The magnetization curve of the spin-(1, ½, ½, 1) Heisenberg orthogonal-dimer chain

Each cell n ∈ ℤ has spins aₙ, bₙ, cₙ and dₙ of lengths 1, ½, ½ and 1 (ħ = 1), and

H = H₀ − h Sᶻ_total, with H₀ = Σₙ [aₙ·bₙ + aₙ·cₙ + bₙ·dₙ + cₙ·dₙ − 0.5 (bₙ·cₙ + dₙ·aₙ₊₁)].

Bound M, the ground state's Sᶻ per cell, for h ≥ 0.

Bounds on energies, M and h are rounded outwards (lower ones down, upper ones up). Widths come from the printed bounds.

Let e(h) be the ground-state energy per cell. At h = 1.5, the translates of

K = a₂·b₂ + a₂·c₂ + b₂·d₂ + c₂·d₂ − 0.5 b₂·c₂ − 0.25 d₁·a₂ − 0.25 d₂·a₃ − 1.6 aᶻ₂ + 0.1 aᶻ₃ − 1.5 bᶻ₂ − 1.5 cᶻ₂ + 0.1 dᶻ₁ − 1.6 dᶻ₂

add up to H. The lowest sectors of K begin at −4.803 for total Sᶻ = 0 (70 states), −4.898 for 1 (61), −4.966 for 2 (40) and −5.0114 for 3 (19). So e(1.5) ≥ −5.012.

Below, L ≤ e comes in the same way from clusters of up to nine spins, with optimized weights. These are separate certificates, which are not printed, and L(1.5) = −4.9744 improves on the bound from K. A matrix-product state with ⟨H₀⟩ ≤ ε and magnetization m (both rounded safely) gives e ≤ U = ε − hm, rounded up. Reversing all spins shows that M ≥ 0 for h > 0. A ground state at h is a trial state at h′, so (h′ − h)M ≤ U(h) − L(h′), and the best h′ on each side gives the last column. A cluster certificate proves M = 3 for h > 3.001.

h | ε | m | U | L | proved M
0 | −3.4665 | 1 | −3.4665 | −3.489 | within ±1.01
0.25 | −3.4665 | 1 | −3.7165 | −3.7237 | 0.910 to 1.006
0.5 | −3.4665 | 1 | −3.9665 | −3.9705 | 0.971 to 1.008
0.75 | −3.4665 | 1 | −4.2165 | −4.2197 | 0.985 to 1.011
1 | −3.4665 | 1 | −4.4665 | −4.4703 | 0.992 to 1.016
1.25 | −3.4665 | 1 | −4.7165 | −4.7219 | 0.994 to 1.027
1.5 | −3.4665 | 1 | −4.9665 | −4.9744 | 0.996 to 1.054
1.75 | −3.4665 | 1 | −5.2165 | −5.23 | 0.99 to 1.40
2 | −2.3315 | 1.6051 | −5.5417 | −5.565 | 1.24 to 1.92
2.25 | −1.514 | 2 | −6.014 | −6.0201 | 1.79 to 2.02
2.5 | −1.514 | 2 | −6.514 | −6.5199 | 1.975 to 2.039
2.75 | −1.514 | 2 | −7.014 | −7.0236 | 1.98 to 2.45
3 | 1.37501 | 3 | −7.62499 | −7.62501 | 2.40 to 3
3.25 | 1.375 | 3 | −8.375 | −8.375 | 3

The trial energy −3.4665 − h exceeds L(0.25) by at most 0.0072 and L(1.75) by at most 0.0135, so 1 − 0.0072/(h − 0.25) ≤ M ≤ 1 + 0.0135/(1.75 − h) in between. For 0.4375 ≤ h ≤ 1.3125, this keeps M within 0.961 to 1.031, where 1 is 1/3 of saturation. The trial state at h = 0 has, averaged over n, ⟨aᶻₙ⟩ = 0.805, ⟨bᶻₙ⟩ = −0.305, ⟨cᶻₙ⟩ = −0.305, ⟨dᶻₙ⟩ = 0.805, ⟨aₙ·bₙ⟩ = −0.739, ⟨aₙ·cₙ⟩ = −0.739, ⟨bₙ·dₙ⟩ = −0.739, ⟨cₙ·dₙ⟩ = −0.739, ⟨bₙ·cₙ⟩ = 0.250 and ⟨dₙ·aₙ₊₁⟩ = 0.772.

The trial energy −1.514 − 2h exceeds L(2.25) by at most 0.0061 and L(2.75) by at most 0.0096, so 2 − 0.0061/(h − 2.25) ≤ M ≤ 2 + 0.0096/(2.75 − h) in between. For 2.375 ≤ h ≤ 2.625, this keeps M within 1.95 to 2.08, where 2 is 2/3 of saturation. The trial state at h = 2.25 has, averaged over n, ⟨aᶻₙ⟩ = 0.852, ⟨bᶻₙ⟩ = 0.148, ⟨cᶻₙ⟩ = 0.148, ⟨dᶻₙ⟩ = 0.852, ⟨aₙ·bₙ⟩ = −0.242, ⟨aₙ·cₙ⟩ = −0.242, ⟨bₙ·dₙ⟩ = −0.242, ⟨cₙ·dₙ⟩ = −0.242, ⟨bₙ·cₙ⟩ = 0.250 and ⟨dₙ·aₙ₊₁⟩ = 0.842.

At h = 1, the rows 0.5 and 1.5 give (−3.9705 + 4.4665)/0.5 ≤ M ≤ (−4.4665 + 4.9744)/0.5. That interval depends on the cluster (a run of sites in the order a₁, b₁, c₁, d₁, a₂, …) as follows.

best of up to three clusters of each length, by the sum of both L | L(0.5) | L(1.5) | M(1) | width, as a part of saturation | time
a₁…a₂ | −3.998 | −5.028 | 0.93 to 1.13 | 6.7% | 0.1 s
a₁…b₂ | −3.998 | −5.02601 | 0.93 to 1.12 | 6.3% | 0.2 s
c₁…a₃ | −3.979 | −4.996 | 0.975 to 1.059 | 2.8% | 0.6 s
b₁…a₃ | −3.978 | −4.983 | 0.977 to 1.033 | 1.9% | 0.8 s
first table (up to 9 spins) | −3.9705 | −4.9744 | 0.992 to 1.016 | 0.80% | 3 s

The rounded table can't prove an exactly flat plateau, but it limits how wide one can be. A state of magnetization M has ⟨H₀⟩ ≥ L + hM for every row of the first table. To be a ground state it must lie at or below every trial energy, which is possible only between the fields listed here for chosen values of M.

M | ⟨H₀⟩ ≥ | lowest h | highest h
0 | −3.489 | 0 | (−3.4665 + 3.489)/1 ≤ 0.03
1 | −3.4697 | 0 | (−2.3315 + 3.4697)/(1.6051 − 1) ≤ 1.89
2 | −1.5199 | (−1.5199 + 2.3315)/(2 − 1.6051) ≥ 2.05 | (1.375 + 1.5199)/(3 − 2) ≤ 2.90